Density-matrix bounds for HSeCl as Cl–Se–H bends, (10e, 7o)

The model geometry is Cs, with these bond lengths in Å: Se–Cl 2.18; Se–H 1.47. Angle: H–Se–Cl 95°. From there the angle Cl–Se–H is set to θ = 75°, 90°, 105°, 120°, 135°, 150°, 165° and 180°. At each point H is the Coulomb Hamiltonian of 10 electrons in the 7 natural orbitals of a ¹A′ CASSCF/cc-pVDZ solution, with 21 inner orbitals (16 a′, 5 a″) kept full. This finite model is defined by its integrals in double precision, and its lower bounds say nothing about the continuum.

Orbitals at 90° (Cs labels; main atomic weights):
1 (a″): π(Se–Cl); Cl 3p 84%, Se 4p 15%
2 (a″): π*(Se–Cl); Se 4p 84%, Cl 3p 16%
3 (a′): on Se; Se 4s 84%
4 (a′): σ(Se–H); Se 4p 57%, H 1s 40%
5 (a′): σ(Se–Cl); Cl 3p 59%, Se 4p 38%
6 (a′): σ*(Se–Cl); Se 4p 58%, Cl 3p 32%
7 (a′): σ*(Se–H); H 1s 48%, Se 4p 38%

E(θ) is H's lowest singlet eigenvalue, in millihartree (mEh) from −2859.887 hartree. The correlation energy will mean its depth below the restricted Hartree–Fock solution of H that is reached from Φ, the closed-shell determinant of these orbitals with most weight in that state. How do the lower bounds hold up along this path, and do MP2 or coupled cluster fall below them?

Energy bounds are rounded outwards (lower ones down, upper ones up), and MP2, CCSD and CCSD(T) energies towards E. The bounds' gaps, and the percentages that follow, come from the printed numbers.

⟨H⟩ is linear in the one- and two-electron density matrices (the moments), so its minimum under conditions that every state obeys is a lower bound, here certified in interval arithmetic. The minimizing moments are called the optimum. With annihilators a, occupations n = a†a and their total N, ⟨B†B⟩ ≥ 0 for any linear combination B of monomials aa (D), a†a† (Q) or a†a (G). For aaa (T1) or a†aa (T2), the three-electron terms cancel in ⟨B†B + BB†⟩ ≥ 0. The moments are spin-invariant, and obey the sum rules ⟨X(N − 10)⟩ = ⟨XS_z⟩ = 0 for X = 1 or a†a.

Full CI gives the trial state Ψ (¹A′), which is numerically exact, so the gaps below are the lower bounds' own slack.
θ | natural occupations | weight of Φ | correlation energy | E ≤
75° | 2.00 2.00 2.00 1.97 1.96 0.05 0.03 | 0.96 | 39.9 | −27.097
90° | 2.00 2.00 2.00 1.97 1.96 0.04 0.03 | 0.96 | 38.1 | −38.627
105° | 2.00 2.00 2.00 1.97 1.96 0.05 0.03 | 0.96 | 38.1 | −36.026
120° | 2.00 2.00 2.00 1.97 1.95 0.05 0.03 | 0.96 | 39.6 | −21.974
135° | 2.00 2.00 2.00 1.97 1.94 0.07 0.03 | 0.95 | 42.8 | 1.778
150° | 2.00 2.00 1.99 1.96 1.92 0.09 0.03 | 0.94 | 47.6 | 33.792
165° | 2.00 2.00 1.98 1.96 1.87 0.16 0.04 | 0.90 | 55.3 | 72.233
180° | 2.00 1.99 1.99 1.95 1.29 0.73 0.04 | 0.62 | 81.5 | 109.169

Lower bounds, with each gap as a share of the correlation energy:
θ | DQ | DQG | DQG+T1 | DQG+T1+T2
75° | −60.1 (83%) | −29.008 (4.8%) | −28.151 (2.6%) | −27.109 (0.030%)
90° | −62.0 (61%) | −40.250 (4.3%) | −39.514 (2.3%) | −38.635 (0.021%)
105° | −55.62 (51%) | −37.533 (4.0%) | −36.939 (2.4%) | −36.035 (0.024%)
120° | −43.7 (55%) | −23.550 (4.0%) | −23.045 (2.7%) | −21.983 (0.023%)
135° | −23.9 (60%) | 0.038 (4.1%) | 0.625 (2.7%) | 1.767 (0.026%)
150° | 4.3 (62%) | 31.797 (4.2%) | 32.496 (2.7%) | 33.774 (0.038%)
165° | 34.4 (68%) | 69.87 (4.3%) | 70.654 (2.9%) | 72.195 (0.069%)
180° | 42.5 (82%) | 106.74 (3.0%) | 107.399 (2.2%) | 109.096 (0.090%)
mean seconds | 0.06 | 0.1 | 0.2 | 1.7

Next is the DQG optimum, uncertified. An eigenvalue is the least value of a condition's mean square over B with coefficients of norm 1 (– if above −10⁻⁵).
θ | DQG gap | largest difference from Ψ's occupations | T1 eigenvalue | T2 eigenvalue | gap closed by T1
75° | 1.911 | 0.0043 | −0.0019 | −0.0042 | 45%
90° | 1.623 | 0.0035 | −0.0018 | −0.0040 | 45%
105° | 1.507 | 0.0026 | −0.0014 | −0.0032 | 39%
120° | 1.576 | 0.0029 | −0.0014 | −0.0030 | 32%
135° | 1.740 | 0.0042 | −0.0017 | −0.0038 | 34%
150° | 1.995 | 0.0058 | −0.0021 | −0.0045 | 35%
165° | 2.363 | 0.0090 | −0.0024 | −0.0050 | 33%
180° | 2.429 | 0.028 | −0.0033 | −0.0051 | 27%

At 90°, Ψ has the leading weights |2222200⟩ 0.963, |2222020⟩ 0.018, |2220202⟩ 0.012 (digits are occupations of that point's natural orbitals, in order). The DQG optimum violates T2, for example on orbitals 4 [σ(Se–H)], 5 [σ(Se–Cl)], 6 [σ*(Se–Cl)] and 7 [σ*(Se–H)]. Take B₁ = a†₄↓a₇↑a₅↑ and B₂ = a†₄↓a₆↑a₄↑ (braces are anticommutators).
rounded mean of | Ψ | DQG
{B₁†, B₁} = (1−n₄↓)n₅↑n₇↑ + n₄↓(1−n₅↑)(1−n₇↑) = n₄↓ − n₄↓n₅↑ − n₄↓n₇↑ + n₅↑n₇↑ | 0.0316 | 0.0298
{B₂†, B₂} = n₄↑(1−n₄↓)n₆↑ + (1−n₄↑)n₄↓(1−n₆↑) | 0.0006 | 0.0003
{B₁†, B₂} = [(1−n₄↓) + n₄↓]a†₅↑a†₇↑a₆↑a₄↑ = a†₅↑a†₇↑a₆↑a₄↑ | −0.0031 | −0.0056
In the last column the cross term's size exceeds the Cauchy–Schwarz limit √(0.0298×0.0003) = 0.0030. For B = B₁ + 4B₂, ⟨B†B + BB†⟩ = 0.0298 + 16×0.0003 − 8×0.0056 = −0.0102, against 0.0164 in Ψ. Alone, this 2×2 block gives E ≥ −40.147, closing 6.3% of the gap.

That optimum also violates T1, for example on orbitals 4 [σ(Se–H)], 5 [σ(Se–Cl)], 6 [σ*(Se–Cl)] and 7 [σ*(Se–H)]. Take B₁ = a₆↑a₄↓a₄↑ and B₂ = a₇↑a₅↑a₄↓.
rounded mean of | Ψ | DQG
{B₁†, B₁} = n₄↑n₄↓n₆↑ + (1−n₄↑)(1−n₄↓)(1−n₆↑) = 1 − n₄↑ − n₄↓ − n₆↑ + n₄↑n₄↓ + n₄↑n₆↑ + n₄↓n₆↑ | 0.03371 | 0.03124
{B₂†, B₂} = n₄↓n₅↑n₇↑ + (1−n₄↓)(1−n₅↑)(1−n₇↑) | 0.00118 | 0.00071
{B₁†, B₂} = −[n₄↓ + (1−n₄↓)]a†₄↑a†₆↑a₇↑a₅↑ = −a†₄↑a†₆↑a₇↑a₅↑ | 0.00307 | 0.00559
In the last column the cross term's size exceeds the Cauchy–Schwarz limit √(0.03124×0.00071) = 0.00471. For B = B₁ − 5B₂, ⟨B†B + BB†⟩ = 0.03124 + 25×0.00071 − 10×0.00559 = −0.00691, against 0.03251 in Ψ. Alone, this 2×2 block gives E ≥ −40.233, closing 1.0% of the gap.

At 180°, where the DQG gap is largest in mEh, Ψ has the leading weights |2222200⟩ 0.618, |2222020⟩ 0.336, |2221111⟩ 0.028. The DQG optimum violates T2, for example on orbitals 4 [σ(Se–Cl, Se–H)], 5 [mixed] and 6, 7 [σ*(Se–Cl, Se–H)]. Take B₁ = a†₇↓a₇↑a₆↑ and B₂ = a†₅↓a₇↑a₄↑.
rounded mean of | Ψ | DQG
{B₁†, B₁} = n₆↑n₇↑(1−n₇↓) + (1−n₆↑)(1−n₇↑)n₇↓ = n₇↓ + n₆↑n₇↑ − n₆↑n₇↓ − n₇↑n₇↓ | 0.0047 | 0.0035
{B₂†, B₂} = n₄↑(1−n₅↓)n₇↑ + (1−n₄↑)n₅↓(1−n₇↑) | 0.0029 | 0.0007
{B₁†, B₂} = [n₇↑ + (1−n₇↑)]a†₅↓a†₆↑a₇↓a₄↑ = a†₅↓a†₆↑a₇↓a₄↑ | 0.0018 | 0.0025
In the last column the cross term's size exceeds the Cauchy–Schwarz limit √(0.0035×0.0007) = 0.0016. For B = B₁ − 2B₂, ⟨B†B + BB†⟩ = 0.0035 + 4×0.0007 − 4×0.0025 = −0.0037, against 0.0091 in Ψ. Alone, this 2×2 block gives E ≥ 106.76, closing 0.8% of the gap.

That optimum also violates T1, for example on orbitals 3 [π*(Se–Cl)], 4 [σ(Se–Cl, Se–H)], 5 [mixed] and 6, 7 [σ*(Se–Cl, Se–H)]. Take B₁ = a₆↑a₅↑a₄↓, B₂ = a₇↑a₃↓a₃↑ and B₃ = a₇↑a₄↓a₄↑, with {B₁†, B₂} = 0.
rounded mean of | Ψ | DQG
{B₁†, B₁} = n₄↓n₅↑n₆↑ + (1−n₄↓)(1−n₅↑)(1−n₆↑) = 1 − n₄↓ − n₅↑ − n₆↑ + n₄↓n₅↑ + n₄↓n₆↑ + n₅↑n₆↑ | 0.02671 | 0.03695
{B₂†, B₂} = n₃↑n₃↓n₇↑ + (1−n₃↑)(1−n₃↓)(1−n₇↑) | 0.02715 | 0.03569
{B₃†, B₃} = n₄↑n₄↓n₇↑ + (1−n₄↑)(1−n₄↓)(1−n₇↑) | 0.00235 | 0.00125
{B₁†, B₃} = −[n₄↓ + (1−n₄↓)]a†₅↑a†₆↑a₇↑a₄↑ = −a†₅↑a†₆↑a₇↑a₄↑ | −0.00427 | −0.00462
{B₂†, B₃} = [n₇↑ + (1−n₇↑)]a†₃↑a†₃↓a₄↓a₄↑ = a†₃↑a†₃↓a₄↓a₄↑ | 0.00350 | 0.00669
For B = B₁ − B₂ + 5B₃, the last column gives ⟨B†B + BB†⟩ = 0.03695 + 0.03569 + 25×0.00125 − 10×0.00462 − 10×0.00669 = −0.00921, against 0.03491 in Ψ. Alone, this 3×3 block gains next to nothing.

MP2, CCSD (iterated from the CISD amplitudes) and CCSD(T) are floating-point values for the same H, on the restricted Hartree–Fock solution that Φ relaxes to. A value below a lower bound is marked with the first rung that shows it. Unmarked values lie above E.
θ | HOMO–LUMO gap (hartree) | MP2 | CCSD | CCSD(T)
75° | 0.47 | −13.7 | −26.993 | −27.067
90° | 0.49 | −25.6 | −38.560 | −38.608
105° | 0.49 | −22.8 | −35.947 | −36.005
120° | 0.47 | −7.9 | −21.845 | −21.942
135° | 0.42 | 17.4 | 1.99 | 1.830
150° | 0.37 | 52.2 | 34.10 | 33.867
165° | 0.32 | 95.7 | 72.66 | 72.325
180° | 0.25 | 156.6 | 109.038 < DQG+T1+T2 | 108.28 < DQG+T1+T2
CCSD is below this H's exact energy at 180°, by at least 109.096 − 109.038 = 0.058 mEh (0.071% of the correlation energy). CCSD(T) is below this H's exact energy at 180°, by at least 109.096 − 108.28 = 0.816 mEh (1.0% of the correlation energy).

One point's lower bound and another's upper bound enclose E(180°) − E(90°), which the trial energies put at 147.796.
conditions | at least | at most | width over that
DQG | 106.74 − (−38.627) = 145.367 | 109.169 − (−40.250) = 149.419 | 2.7%
DQG+T1 | 107.399 − (−38.627) = 146.026 | 109.169 − (−39.514) = 148.683 | 1.8%
DQG+T1+T2 | 109.096 − (−38.627) = 147.723 | 109.169 − (−38.635) = 147.804 | 0.055%
DQG proves that 90° is the lowest of these points in this orbital space, whereas DQ cannot rule out 75°, 105° or 120°.